Consistent marginals for the spin-(3/2, 1) XXZ two-leg ladder with biquadratic exchange

Each cell n ∈ ℤ has spins aₙ and bₙ of lengths 3/2 and 1 (ħ = 1), and

H = Σₙ [aˣₙaˣₙ₊₁ + aʸₙaʸₙ₊₁ + bˣₙbˣₙ₊₁ + bʸₙbʸₙ₊₁ + 0.25 (aᶻₙaᶻₙ₊₁ + bᶻₙbᶻₙ₊₁) + 1.5 (aˣₙbˣₙ + aʸₙbʸₙ) + 0.375 aᶻₙbᶻₙ + 0.1 [(aₙ·aₙ₊₁)² + (bₙ·bₙ₊₁)²]].

Bound the ground-state energy per cell, e, by requiring a cluster's density matrix to look translation invariant.

Gaps and percentages come from the printed, rounded numbers, unless stated otherwise.

On the consecutive sites a₁, b₁, a₂, b₂, a₃ (written a₁…a₃), sharing each term equally among its copies gives

K = (1/2) (aˣ₁aˣ₂ + aʸ₁aʸ₂ + aˣ₂aˣ₃ + aʸ₂aʸ₃) + bˣ₁bˣ₂ + bʸ₁bʸ₂ + (1/8) (aᶻ₁aᶻ₂ + aᶻ₂aᶻ₃) + (1/4) bᶻ₁bᶻ₂ + (3/4) (aˣ₁bˣ₁ + aʸ₁bʸ₁ + aˣ₂bˣ₂ + aʸ₂bʸ₂) + (3/16) (aᶻ₁bᶻ₁ + aᶻ₂bᶻ₂) + (1/20) [(a₁·a₂)² + (a₂·a₃)²] + (1/10) (b₁·b₂)²,

whose translates add up to H. The lowest sectors of K begin at −5.16881 for total Sᶻ = ±½ (96 states), −5.007 for ±3/2 (81) and −4.572 for ±5/2 (57). So e ≥ −5.1689 (bounds are verified and rounded outwards). Averaged over translations, the true state has the same reduced density matrix (marginal) on a₁b₁a₂ and a₂b₂a₃, and minimizing ⟨K⟩ under that condition raises the bound to −5.1243. To see what matters, each row below requires one more operator to have the same mean on all its copies in the cluster. Each was picked for its gain and simplicity, from up to 13 tried at that step.

operator | copies' means in the previous optimal density matrix | e ≥ | part of the full gain so far | lost if only this row is dropped (from unrounded values)
aˣₙbˣₙ + aʸₙbʸₙ | −1.726, −1.679 | −5.1599 | 20% | 3%
(aᶻₙ)² | 0.71, 0.74, 0.63 | −5.1557 | 30% | 27%
(bₙ·aₙ₊₁)² | 2.237, 2.212 | −5.1490 | 45% | 3%
aᶻₙaᶻₙ₊₁ | −0.15, −0.25 | −5.1427 | 59% | 36%
bᶻₙaᶻₙ₊₁ | −0.022, −0.070 | −5.1393 | 66% | 27%
bˣₙaˣₙ₊₁ + bʸₙaʸₙ₊₁ | 1.503, 1.456 | −5.1324 | 82% | 19%
aᶻₙbᶻₙ | −0.269, −0.253 | −5.1308 | 85% | 4%

The multipliers of these conditions add terms that cancel between translates. Rounded, they give the certificate

K′ = 0.5 (aˣ₁aˣ₂ + aʸ₁aʸ₂) + 0.5 (aˣ₂aˣ₃ + aʸ₂aʸ₃) + bˣ₁bˣ₂ + bʸ₁bʸ₂ + 0.35 aᶻ₁aᶻ₂ − 0.1 aᶻ₂aᶻ₃ + 0.25 bᶻ₁bᶻ₂ + 0.5 (aˣ₁bˣ₁ + aʸ₁bʸ₁) + aˣ₂bˣ₂ + aʸ₂bʸ₂ + 0.375 aᶻ₂bᶻ₂ + 0.05 (a₁·a₂)² + 0.05 (a₂·a₃)² + 0.1 (b₁·b₂)² + 0.15 (aᶻ₂)² − 0.15 (aᶻ₃)² + 0.45 (b₁·a₂)² − 0.45 (b₂·a₃)² + 0.55 bᶻ₁aᶻ₂ − 0.55 bᶻ₂aᶻ₃ + 0.45 (bˣ₁aˣ₂ + bʸ₁aʸ₂) − 0.45 (bˣ₂aˣ₃ + bʸ₂aʸ₃).

The lowest sectors of K′ begin at −5.1317 for total Sᶻ = ±½, −5.005 for ±3/2 and −4.671 for ±5/2. So e ≥ −5.1317. The last row's −5.1308 uses the multipliers before rounding, and the full −5.1243 uses all the conditions, in separate certificates.

Matrix-product states of bond dimension χ give e ≤ −4.883 (χ = 2), −4.954 (χ = 4), −4.966 (χ = 8), −4.969 (χ = 16) and −4.970 (χ = 32). The best product state found has −4.569, so the correlation energy is about 0.401. The table's three lower bounds impose no condition, equal means for the terms of H, and equal marginals. The gap from the third to −4.970 is given relative to the correlation energy.

best cluster tried of each length | states | no condition | terms of H | marginals | gap | time
a₁…b₂ | 144 | −5.291 | −5.291 | −5.291 | 80% | 0.1 s
a₁…a₃ | 576 | −5.1689 | −5.159 | −5.1243 | 38% | 0.8 s
a₁…b₃ | 1728 | −5.120 | −5.087 | −5.082 | 28% | 11 s

Hence −5.082 ≤ e ≤ −4.970. The lower bound comes from the marginals on a₁…b₃, by a separate certificate that is not printed. On a₁…b₃, operators outside H close 4% of the gap left at −5.087.

uncertified mean (a selection) | optimum on 5 spins | on 6 | trial state
aˣₙaˣₙ₊₁ + aʸₙaʸₙ₊₁ | −2.368 | −2.343 | −2.258
bˣₙbˣₙ₊₁ + bʸₙbʸₙ₊₁ | −1.065 | −1.024 | −0.993
aᶻₙaᶻₙ₊₁ | −0.195 | −0.184 | −0.144
bᶻₙbᶻₙ₊₁ | −0.124 | −0.082 | −0.073
aˣₙbˣₙ + aʸₙbʸₙ | −1.697 | −1.706 | −1.692
aᶻₙbᶻₙ | −0.250 | −0.258 | −0.244
(aₙ·aₙ₊₁)² | 8.095 | 7.988 | 7.594
(bₙ·bₙ₊₁)² | 2.180 | 2.094 | 2.053

The optimum has entropy 1.04 bits on a₁…a₃ but 2.14 on a₁b₁a₂, a drop that no translation-invariant state can have. On a₁…b₃ the drop is 0.89 bits.

With coefficient g on O = (aₙ·aₙ₊₁)² + (bₙ·bₙ₊₁)², equal marginals within a₁…a₃ and freshly optimized trial states with χ ≤ 16 give:

g | e ≥ | e ≤ | product state | gap | ⟨O⟩ at the optimum | in the trial state
0.05 | −5.646 | −5.458 | −5.034 | 44% | 10.579 | 9.909
0.1 | −5.1243 | −4.969 | −4.569 | 39% | 10.275 | 9.648
0.15 | −4.620 | −4.494 | −4.103 | 32% | 9.914 | 9.341
0.2 | −4.134 | −4.036 | −3.638 | 25% | 9.505 | 8.981
0.3 | −3.249 | −3.180 | −2.706 | 15% | 7.880 | 8.094